A donor at the centre of a square quantum well in a magnetic field

An electron between hard walls at z = 0 and 0.75 has H = ½(p + A)² − 1/r, with r measured from z = 0.375 on the axis, and A = 2.5(−y, x), in effective atomic units. In the continuum, enclose E, the lowest level with L_z = 0 that is even about the midplane, measured from (8/9)π² + 2.5.

Bounds are rounded outwards (lower ones down, upper ones up), with the costs Δ rounded down, and θ and the lowest K up. Percentages come from the printed bounds, and the one after “at most” is rounded up.

With ρ the distance in the plane, 1/r ≤ 1/ρ, and dropping the diamagnetic term gives the two-dimensional level n = 1/2, E ≥ −2 − 2.5, the last term being B(L_z − 1)/2.

Subband n is sin(nπz/0.75). The next six subbands of even parity, 3, 5, 7, 9, 11 and 13, cost 8, 24, 48, 80, 120 and 168 times (8/9)π² more than the lowest, or at least Δ = 70.1, 210, 421, 701, 1052 and 1473. Hydrogen's ground state and the diamagnetic inequality give ⟨1/r⟩ ≤ √(2⟨K⟩) for the whole kinetic energy K. The ratio of that bound to K's excess over the threshold falls as K grows. So in the higher subbands it is greatest at their lowest K, about 81.5, where it's √163/70.1 ≤ θ = 0.19. So 0.81Δ is left after the attraction. Let V(ρ) be the elements of 1/r from the lowest subband, with V₁ the diagonal one. Keeping that subband alone, the planar well of depth V₁ bounds E from above. Completing a square with each higher subband's remaining cost gives the deeper well W = V₁ + ΣV²/(0.81Δ), which bounds it from below. The table shows three of the V. Its W sums five, unrounded, and charges the rest of the variance to the sixth Δ.
ρ | 1/ρ | V₁ | V to 3 | V to 5 | V to 7 | variance of 1/r | W | 0.91/ρ − 0.22 + 3.125ρ²
0.03 | 33.3 | 12.9 | −6.7 | 4.0 | −2.7 | 76 | 13.8 | 30.1
0.04 | 25.0 | 11.4 | −5.4 | 2.9 | −1.8 | 43 | 12.0 | 22.5
0.07 | 14.3 | 8.66 | −3.1 | 1.3 | −0.62 | 12 | 8.84 | 12.8
0.1 | 10.0 | 7.03 | −2.0 | 0.59 | −0.24 | 4.4 | 7.10 | 8.91
0.2 | 5.00 | 4.31 | −0.63 | 0.048 | −0.020 | 0.40 | 4.31 | 4.46
0.3 | 3.33 | 3.08 | −0.26 | −0.0073 | −0.0069 | 0.068 | 3.08 | 3.09
0.5 | 2.00 | 1.93 | −0.072 | −0.0082 | −0.0029 | 0.0052 | 1.93 | 2.38
0.7 | 1.43 | 1.40 | −0.028 | −0.0041 | −0.0014 | 8.2e-4 | 1.40 | 2.61
1 | 1.00 | 0.991 | −0.010 | −0.0017 | −5.8e-4 | 1.1e-4 | 0.991 | 3.82
The last column is proved to exceed W, so E ≥ −2.5 + 0.22 − 0.91²/(2·0.5²) ≥ −3.94. The mean squared separation along z is 0.5625·(1/12 − 0.5/π²) ≈ 0.01838, so far out V₁ ≈ 1/ρ − 0.00919/ρ³.

Fine staircases put V₁'s level between −2.6648 and −2.6542, so E ≤ −2.6542. All the V² add up to the variance of 1/r in the lowest subband, so W's sum can stop after a few terms, with the remainder charged to the next Δ:
terms | next Δ | lower | gap/binding | seconds
0 | 70.1 | −2.7057 | 1.9% | 0.4
1 | 210 | −2.6926 | 1.4% | 0.4
2 | 421 | −2.6904 | 1.4% | 0.4
3 | 701 | −2.6898 | 1.3% | 0.4
5 | 1473 | −2.6894 | 1.3% | 0.4
So one subband misses at most 1.4% of the binding energy, which is taken at the upper bound. The staircases' own error is 30% of the last gap.

The one-subband state has ⟨ρ⟩ ≈ 0.443 and ⟨V₁⟩ ≈ 2.97, and ⟨V²⟩/Δ is 1.2/70.1 ≈ 0.017 for 3, 0.35/210 ≈ 0.0017 for 5, 0.18/421 ≈ 4.3e-4 for 7, 0.10/701 ≈ 1.4e-4 for 9 and 0.070/1052 ≈ 6.7e-5 for 11 (uncertified).

Scaling the whole geometry, with each E measured from its own subband:
width | θ | lower | upper | gap/binding
0.225 | 0.054 | −3.24786 | −3.24026 | 0.23%
0.45 | 0.11 | −2.9571 | −2.9398 | 0.59%
0.6 | 0.15 | −2.8108 | −2.7853 | 0.92%
0.75 | 0.19 | −2.6894 | −2.6542 | 1.3%
0.9 | 0.23 | −2.5871 | −2.5403 | 1.8%